Proving Temple's hypothesis for ¹Σg⁺, ³Σu⁺ and ¹Σu⁺ in LiH₂³⁺ (line, R = 1.25 bohr)

Two electrons move in the continuum around fixed nuclei: H(1), Li and H(2) lie on a line in that order, with spacing R, where R = 1.25. In atomic units Ĥ = h₁ + h₂ + 1/r₁₂, with h = −∇²/2 − 1/r_H(1) − 3/r_Li − 1/r_H(2). Energies omit the nuclear repulsion, 2·3/1.25 + 1/2.5 = 5.2. The point group is D∞h, of whose rotations about the z axis only multiples of 45° are used to sort the states. In each of the sectors ¹Σg⁺ (totally symmetric), ³Σu⁺ (transforming like z) and ¹Σu⁺, the levels are E₀ ≤ E₁ ≤ …, with each multiplet counted once. How much repulsion must a bound on E₁ keep for Temple's inequality to bound E₀?

Bounds are rounded outwards (lower ones and ρ down, upper ones up). Gaps and widths come from the printed numbers, and the gaps are rounded up.

For a normalized ψ of K symmetrized correlated Gaussians, λ = ⟨Ĥ⟩ is an upper bound and r = (Ĥ − λ)ψ is the residual. If λ < ρ ≤ E₁, then (Ĥ − E₀)(Ĥ − ρ) ≥ 0, which gives Temple's E₀ ≥ λ − ‖r‖²/(ρ − λ). Even with half its kinetic energy, h is certified to stay above −11.1. So with T the electrons' kinetic energy and any s > 0, Ĥ + c ≥ (T + s)/2 for c = 22.2 + s/2. Dividing the product by Ĥ + c discounts the residual's short wavelengths, and gives the weighted bound E₀ ≥ λ − μ(ρ + c)/(ρ − λ) for a certified μ ≥ 2⟨r|(T + s)⁻¹|r⟩. Both norms are rounded up far enough to cover the rounding of λ.

The states of h below −0.63 are counted by the eigenvalues above 1 of its Birman–Schwinger kernel. Expanding that in 1950 Sturmians, with a bound on the rest, shows that eigenvalue number 31 is at most 0.929, so there are only 30: 6×σg + 4×σu + 4×πu + 2×πg + 2×δg + δu + φu. Gaussian orbitals |i⟩ approximate those, and 3×σg + 2×πu + πg + 2×σu + δg more, marked °, allow for correlation. Bounds on their residuals prove h ≥ Σ eᵢ|i⟩⟨i| − 0.63(1 − P), where P projects on all 43. These are the main ones used below, with their radius about the centre of charge, their mean inverse distance from each kind of centre (which shows where they sit) and their e:

orbital | √⟨r²⟩ | ⟨1/r_H(1)⟩ | ⟨1/r_Li⟩ | e
1σg | 0.577 | 0.81 | 3.00 | −6.105
1σu | 1.38 | 1.01 | 0.91 | −2.914
2σg | 1.67 | 0.85 | 1.00 | −2.462
1πu | 1.47 | 0.62 | 0.90 | −2.307
3σg | 2.1 | 0.64 | 0.59 | −1.562
2σu | 3.0 | 0.47 | 0.48 | −1.293
4σg | 3.4 | 0.39 | 0.48 | −1.154
3σu | 3.4 | 0.39 | 0.36 | −0.844
4σu | 5.2 | 0.27 | 0.28 | −0.735
6σg | 5.8 | 0.23 | 0.28 | −0.677
3πg° | 2.4 | 0.68 | 0.85 | −0.145
5σu° | 2.5 | 0.71 | 1.36 | −0.072
8σg° | 2.9 | 0.72 | 1.33 | −0.021
9σg° | 1.1 | 1.07 | 3.08 | 2.834

Without repulsion a configuration has its bare energy, the sum of its e. A state with an electron outside P is only known to lie above −6.105 − 0.63 = −6.735, a ceiling on every bound from these orbitals. Bazley's projection restores part of the repulsion: by Cauchy–Schwarz, 1/r₁₂ is at least the operator that is (Q r₁₂ Q)⁻¹ on a set Q of configurations and 0 elsewhere, so that replacement lowers every level. A bound is set either by an eigenvalue of the matrix inside Q or by something left outside. Q starts from the lowest two configurations. Each later step adds the lowest one outside if that holds the bound down, and otherwise the one that gains most at that step. The first few give a certificate: with their bare energies D on a diagonal and a rounded matrix M ≥ Q r₁₂ Q, completing squares in D + M⁻¹ − x leaves as many negative ones as there are eigenvalues below x. That is done with the exact M⁻¹ and shown rounded, without terms under 0.0005, and rounding M and x can leave it a little below the table's row for the same configurations. The conclusions use each table's last row, and not these short certificates. Each table also shows how far below λ the two bounds on E₀ fall with that ρ, rounded up.

¹Σg⁺ has 9·10/2 (σg⊗σg) + 6·7/2 (σu⊗σu) + 6·7/2 (πu⊗πu) + 3·4/2 (πg⊗πg) + 3·4/2 (δg⊗δg) + 1·2/2 (δu⊗δu) + 1·2/2 (φu⊗φu) = 101 configurations. With K = 128 (18 s), λ = −10.48897948, ‖r‖² = 0.375, s = 5, c = 24.7 and μ = 1.60×10⁻⁶.

added to Q | its bare energy | ρ set by | ρ | ρ − λ | Temple gap | weighted gap
nothing |  | 1σg 2σg | −8.567 | 1.92197948 | 0.196 | 0.00001344
(1σg)² | −6.105 − 6.105 = −12.210 | 1σg 2σg | −8.567 | 1.92197948 | 0.196 | 0.00001344
1σg 2σg | −6.105 − 2.462 = −8.567 | Q's matrix | −7.900 | 2.58897948 | 0.145 | 0.00001039
1σg 4σg | −6.105 − 1.154 = −7.259 | Q's matrix | −7.879 | 2.60997948 | 0.144 | 0.00001032
1σg 8σg° | −6.105 − 0.021 = −6.126 | Q's matrix | −7.862 | 2.62697948 | 0.143 | 0.00001026
1σg 9σg° | −6.105 + 2.834 = −3.271 | Q's matrix | −7.841 | 2.64797948 | 0.142 | 0.00001019
1σg 6σg | −6.105 − 0.677 = −6.782 | Q's matrix | −7.820 | 2.66897948 | 0.141 | 0.00001012
all 101 |  | Q's matrix | −7.775 | 2.71397948 | 0.139 | 0.00000998

Dropping the repulsion already gives ρ > λ. For the first three, with x = −7.88:

rows of M | rows of M⁻¹, to four decimals | diagonal of D + M⁻¹ − x
0.731  −0.241  −0.088 | 1.4542  0.2357  0.0706 | −2.8758
−0.241  1.617  −0.435 | 0.2357  0.6796  0.0970 | −0.0074
−0.088  −0.435  3.263 | 0.0706  0.0970  0.3213 | 0.9423

The quadratic form is about −2.876(v₁ − 0.082v₂ − 0.025v₃)² + 0.944(v₃ + 0.109v₂)² + 0.0008v₂². Outside Q nothing is below 1σg 3σg at −7.667, so E₁ ≥ −7.88, against the table's −7.879.

³Σu⁺ has 9·6 (σg⊗σu) + 6·3 (πu⊗πg) + 3·1 (δg⊗δu) = 75 configurations. With K = 256 (87 s), λ = −8.2527587, ‖r‖² = 0.222, s = 5, c = 24.7 and μ = 9.13×10⁻⁷.

added to Q | its bare energy | ρ set by | ρ | ρ − λ | Temple gap | weighted gap
nothing |  | 1σg 2σu | −7.398 | 0.8547587 | 0.260 | 0.0000185
1σg 1σu | −6.105 − 2.914 = −9.019 | 1σg 2σu | −7.398 | 0.8547587 | 0.260 | 0.0000185
1σg 2σu | −6.105 − 1.293 = −7.398 | Q's matrix | −7.030 | 1.2227587 | 0.182 | 0.0000132
1σg 5σu° | −6.105 − 0.072 = −6.177 | Q's matrix | −7.019 | 1.2337587 | 0.180 | 0.0000131
1σg 4σu | −6.105 − 0.735 = −6.840 | Q's matrix | −7.005 | 1.2477587 | 0.178 | 0.0000130
1σu 4σg | −2.914 − 1.154 = −4.068 | Q's matrix | −7.004 | 1.2487587 | 0.178 | 0.0000130
1πu 3πg° | −2.307 − 0.145 = −2.452 | Q's matrix | −7.003 | 1.2497587 | 0.178 | 0.0000130
all 75 |  | Q's matrix | −6.996 | 1.2567587 | 0.177 | 0.0000129

Dropping the repulsion already gives ρ > λ. For the first three, with x = −7.019:

rows of M | rows of M⁻¹, to four decimals | diagonal of D + M⁻¹ − x
1.461  −0.339  −0.152 | 0.7156  0.0980  0.0806 | −1.2844
−0.339  2.832  −0.433 | 0.0980  0.3794  0.0956 | 0.0004
−0.152  −0.433  1.875 | 0.0806  0.0956  0.5619 | 1.4039

The quadratic form is about 1.404(v₃ + 0.057v₁ + 0.068v₂)² − 1.289(v₁ − 0.072v₂)² + 0.0006v₂². Outside Q nothing is below 1σg 3σu at −6.949, so E₁ ≥ −7.019.

¹Σu⁺ has 9·6 (σg⊗σu) + 6·3 (πu⊗πg) + 3·1 (δg⊗δu) = 75 configurations. With K = 256 (87 s), λ = −8.1342790, ‖r‖² = 0.240, s = 5, c = 24.7 and μ = 8.50×10⁻⁷.

added to Q | its bare energy | ρ set by | ρ | ρ − λ | Temple gap | weighted gap
nothing |  | 1σg 2σu | −7.398 | 0.7362790 | 0.326 | 0.0000200
1σg 1σu | −6.105 − 2.914 = −9.019 | 1σg 2σu | −7.398 | 0.7362790 | 0.326 | 0.0000200
1σg 2σu | −6.105 − 1.293 = −7.398 | Q's matrix | −7.016 | 1.1182790 | 0.215 | 0.0000135
1σg 5σu° | −6.105 − 0.072 = −6.177 | Q's matrix | −6.998 | 1.1362790 | 0.212 | 0.0000133
1σg 4σu | −6.105 − 0.735 = −6.840 | Q's matrix | −6.982 | 1.1522790 | 0.209 | 0.0000131
1πu 3πg° | −2.307 − 0.145 = −2.452 | Q's matrix | −6.981 | 1.1532790 | 0.209 | 0.0000131
1σu 4σg | −2.914 − 1.154 = −4.068 | Q's matrix | −6.980 | 1.1542790 | 0.208 | 0.0000131
all 75 |  | Q's matrix | −6.973 | 1.1612790 | 0.207 | 0.0000130

Dropping the repulsion already gives ρ > λ. For the first three, with x = −6.999:

rows of M | rows of M⁻¹, to four decimals | diagonal of D + M⁻¹ − x
1.315  −0.396  −0.240 | 0.8301  0.1419  0.1476 | −1.1899
−0.396  2.808  −0.472 | 0.1419  0.3968  0.1228 | −0.0022
−0.240  −0.472  1.803 | 0.1476  0.1228  0.6064 | 1.4284

The quadratic form is about 1.428(v₃ + 0.103v₁ + 0.086v₂)² − 1.205(v₁ − 0.107v₂)² + 0.0011v₂². Outside Q nothing is below 1σg 3σu at −6.949, so E₁ ≥ −6.999, against the table's −6.998.

Below, E₀ is enclosed by λ and the smallest gap. Separate Ritz calculations bound E₁ from above. The width of E₀'s enclosure is given relative to the ionization energy (the ion's ground energy, from a separate trial function, less this level's upper bound: −6.104 + 10.488 = 4.384 for ¹Σg⁺, −6.104 + 8.252 = 2.148 for ³Σu⁺, −6.104 + 8.134 = 2.030 for ¹Σu⁺).

sector | leading configurations of E₀ → E₁ (uncertified) | E₀ | width | E₁ | E₁ − E₀
¹Σg⁺ | (1σg)² (97%) → 1σg 2σg (91%) | [−10.48898946, −10.48897948] | 0.00023% | [−7.775, −7.722] | [2.713, 2.767]
³Σu⁺ | 1σg 1σu (98%) → 1σg 2σu (91%) | [−8.2527716, −8.2527587] | 0.00060% | [−6.996, −6.984] | [1.256, 1.269]
¹Σu⁺ | 1σg 1σu (96%) → 1σg 2σu (85%) | [−8.1342920, −8.1342790] | 0.00064% | [−6.973, −6.952] | [1.161, 1.183]

The second Ritz value of ψ's Gaussians, −7.709 in ¹Σg⁺, −6.975 in ³Σu⁺ and −6.950 in ¹Σu⁺, is above E₁ and would be a false ρ. The lowest triplet is ³Σu⁺, as the same methods give ³Σg⁺ ≥ −7.911, ³Πu ≥ −7.685, ³Πg ≥ −7.007 and at least −6.913 in every other sector.